Particular solutions in a notched quadrilateral

The vertices are A(0, 0), B(6, 3), C(3, 4) and D(2, 5), anticlockwise. Enclose the lowest eigenvalues of the continuum −∇² with hard walls.

Bounds are rounded outwards (lower ones down, upper ones up), and the relative error ε is rounded up.

In polar coordinates about a corner, with θ = 0 on the next side and continuous across the polygon, write [ν] = J_ν(1.52r) sin νθ. If ν is a multiple of 180°/angle, this vanishes on both adjacent sides. The sum u of the terms below solves −∇²u = 1.52²u exactly, and is fitted to be small on the walls. Every fit starts from an accurate finite-element estimate of the level.

corner | angle | terms | r, θ at (2.6, 2.8) | value there
A | 41.63° | 0.05[4.323] | 3.821, 20.6° | 0.0195
B | 45° | 0.1[4] − 0.23[8] | 3.406, 21.8° | 0.0392
C | 206.57° | 1.26[0.871] − 0.61[1.743] − 0.78[2.614] + 0.09[3.486] + 1.11[4.357] + 0.29[5.228] + 0.59[6.100] + 0.75[6.971] + 0.67[7.843] | 1.265, 116.6° | 0.9549
D | 66.80° | −0.03[2.695] | 2.280, 37.1° | −0.0127

side | u at its midpoint, corner by corner | proved bound on its size along the side
AB | 0.028 − 0.004 = 0.024 | 0.026
BC | −0.0061 + 0.0075 = 0.0014 | 0.0050
CD | 0.0010 − 0.0059 = −0.0049 | 0.013
DA | 0.0085 − 0.0114 = −0.0029 | 0.019

On the disc of radius 1.25 about (2.6, 2.8), the angular mean of u is 1.001 J₀(1.52r), whose square integrates to 1.001²π×1.25²(J₀² + J₁²), with J₀ = 0.282 and J₁ = 0.581 at the rim. So ‖u‖ ≥ 1.43. Then ε = (wall maximum)√area/‖u‖ ≤ 0.026√11/1.43 ≤ 0.061, and Moler–Payne puts a level between 1.52²/(1 ± ε), in [2.17, 2.47]. It is λ₁, since finite elements prove λ₂ ≥ 4.61. Longer sums, with the wavenumber refitted, give:

terms | relative error ε | lower | upper | time
16 | 0.036 | 2.25 | 2.43 | 0.2 s
24 | 0.0024 | 2.323 | 2.335 | 0.2 s
32 | 0.00036 | 2.3279 | 2.3297 | 0.3 s
40 | 0.00015 | 2.32848 | 2.32919 | 0.4 s
48 | 4.7×10⁻⁵ | 2.32872 | 2.32895 | 0.4 s

With one corner left out and all 32 terms placed at the others, ε is 0.071 without C (ν = 0.871), 0.0013 without B (ν = 4), 0.00031 without A (ν = 4.323) and 0.00029 without D (ν = 2.695).

Higher levels are enclosed in the same way, and numbered by finite-element bounds on their neighbours.

level | the one before ≤ | the next ≥ | ε, 48 terms | enclosure
2 | 2.33 | 5.85 | 1.1×10⁻⁵ | 4.65130 to 4.65142
3 | 4.66 | 7.66 | 0.00017 | 5.9281 to 5.9303
4 | 5.93 | 9.09 | 1.7×10⁻⁵ | 7.77860 to 7.77888